The hyperfine ground state of a copper complex with 21 nuclei

A spin 1/2, S₁, has H = Σ A S₁·I (model values, MHz) with 1 × ⁶³Cu (I = 3/2, A = 60), 8 × ³⁵Cl (I = 3/2, A = 50), 4 × ¹H (I = 1/2, A = 5) and 8 × ¹⁴N (I = 1, A = 3). Bound the lowest energy E₀.

Bounds are rounded outwards (lower ones down, upper ones up), term by term in the sums for δ. Errors come from the printed bounds.

E₀ is at least the sum of the minima of H's parts, and for spins a ≤ b a dot product lies between −a(b+1) and ab. Nucleus by nucleus, E₀ ≥ −60×(1/2)×(3/2 + 1) − 8×50×(1/2)×(3/2 + 1) − 4×5×(1/2)×(1/2 + 1) − 8×3×(1/2)×(1 + 1) = −614.

Call the groups' total spins S₂ to S₅. A star of bonds has no sign problem, so by Perron–Frobenius the ground state has each at its largest size, K = 3/2 for S₂, 8×3/2 = 12 for S₃, 4×1/2 = 2 for S₄ and 8×1 = 8 for S₅. Lieb–Mattis gives its total spin, S = |3/2 + 12 + 2 + 8 − 1/2| = 23. The collinear state gives E₀ ≤ −(1/2)×(60×3/2 + 50×12 + 5×2 + 3×8) = −362, and group by group E₀ ≥ −60×(1/2)×(3/2 + 1) − 50×(1/2)×(12 + 1) − 5×(1/2)×(2 + 1) − 3×(1/2)×(8 + 1) = −421.

Slice the couplings into nested layers, each with one coupling to a sum of spins S(…):
  10 S₁·S₂ ≥ −10×(1/2)×(3/2 + 1) = −12.5
  45 S₁·S(2,3) ≥ −45×(1/2)×(27/2 + 1) = −326.25
  2 S₁·S(2,3,4) ≥ −2×(1/2)×(31/2 + 1) = −16.5
  3 S₁·S(2,3,4,5) ≥ −3×(1/2)×(47/2 + 1) = −36.75
So E₀ ≥ −392.

For spin 1/2 and A > 0 the ground state has every group up and the central spin down, mixed with single flip-flops. Its energy is −ΣAK/2 − δ, where the secular equation reads δ = Σ A²K/(2ΣAK + 2δ − A). Here 2ΣAK = 1448 and A²K = 60²×3/2 = 5400, 50²×12 = 30000, 5²×2 = 50, 3²×8 = 72. The right side falls with δ, so upper and lower bounds alternate, starting from half the largest A:
  δ ≤ 30 gives δ ≥ 5400/1448 + 30000/1458 + 50/1503 + 72/1505 ≥ 3.72 + 20.57 + 0.03 + 0.04 = 24.36
  δ ≥ 24.36 gives δ ≤ 5400/1436.72 + 30000/1446.72 + 50/1491.72 + 72/1493.72 ≤ 3.76 + 20.74 + 0.04 + 0.05 = 24.59
So E₀ ≥ −(1448/4 + 24.59) = −386.59, and E₀ ≤ −386.36.

From above, couple spins of sizes a and b to c (a ⊗ b → c), step by step. In a coupled state Sᵢ acts as gᵢS(X) (projection theorem), with g = 1 at first. Joining X to Y adds the energy G times the product S(X)·S(Y), where G = Σ A gᵢgⱼ over the bonds between them:
  Align S(2,3) to 27/2: g = 1/9 for spin 3/2 and 8/9 for spin 12.
  Align S(4,5) to 10: g = 1/5 for spin 2 and 4/5 for spin 8.
  S₁ with S(2,3), 1/2 ⊗ 27/2 → 13: product (182 − 0.75 − 195.75)/2 = −7.25, G = 60×(1/9) + 50×(8/9) = 460/9, energy −3335/9; g scales by (0.75 − 7.25)/182 = −1/28 and 29/28.
  S(1,2,3) with S(4,5), 13 ⊗ 10 → 23: product (552 − 182 − 110)/2 = 130, G = 5×(−1/28)×(1/5) + 3×(−1/28)×(4/5) = −17/140, energy −221/14.
So E₀ ≤ −3335/9 − 221/14 < −386.34, with S = 23.

Diagonalizing 5 states certifies −386.570 ≤ E₀ ≤ −386.569 MHz. Measured from the upper end, and relative to the 24.569 that it gains below the collinear state, the errors are 926% for nuclei, 140% for groups, 22% for layers, 0.085% for δ's lower bound on E₀ and 0.93% for the coupled state. At total Sᶻ = 23, ⟨Sᶻ⟩ ≈ −0.467 for S₁, 1.495 for S₂, 11.972 for S₃, 2.000 for S₄ and 8.000 for S₅.